Onsager's bound for 19 line charges in an anisotropic harmonic trap

19 classical line charges (or point vortices) move in a plane, each of charge q = 1. A pair at distance r has the energy −qq′ ln r, and the trap gives each particle (x² + 16y²)/2. Enclose the lowest energy E₀.

Bounds are rounded outwards (lower ones down, upper ones up). Gaps come from the printed bounds.

Onsager's idea is to smear each charge over a disc of radius a. By Newton's theorem that can only lower the repulsions, and it adds the self-energy q²(1/8 − ½ ln a). The result is a charged fluid, whose energy is convex in its density, so it can't lie below the fluid's equilibrium.

The fluid. A uniform ellipse with charge Q = 19 and semi-axes X, Y has the inner field 2Q(x/X, y/Y)/(X + Y). To cancel the trap it needs X(X + Y) = 38 and Y(X + Y) = 19/8. So (X + Y)² = 323/8, X = 5.9804 and Y = 0.3738. Its energy is Q²[3/8 − ½ ln((X + Y)/2)] = 361[3/8 − ¼ ln(323/32)] = −73.2755.

Smearing also raises a particle's trap energy by (17/8)qa². The two costs are least at a² = (2/17)q, when the disc has the fluid's density, and then total q²(3/8 − ½ ln a). So a = 0.343, and with the unrounded a each particle costs 0.910017. Subtracting 17.2903 gives E₀ ≥ −90.566.

The best of 300 numerical descents gives −90.566 ≤ E₀ ≤ −90.117. Smearing adds 0.5588 to each of its second moments Σqx², which the table compares with the fluid's.
axis | fluid's edge | farthest particle | fluid's moment | crystal's | smeared crystal's
x | 5.98 | 5.21 | 169.9 | 169.7 | 170.3
y | 0.37 | 0.12 | 0.6636 | 0.08247 | 0.6413

Overlapping discs account for 11.1% of the gap (uncertified, from unrounded values): 16 pairs within 0.69, the closest at 0.54. The rest is the smeared crystal's energy above the fluid's. Relative to Σq² = 19, the gap is 2.4%. Other shapes, each at its best size, do no better:
smearing | lower bound | gap
hollow rings | −91.49 | 7.2%
Gaussian clouds | −90.933 | 4.3%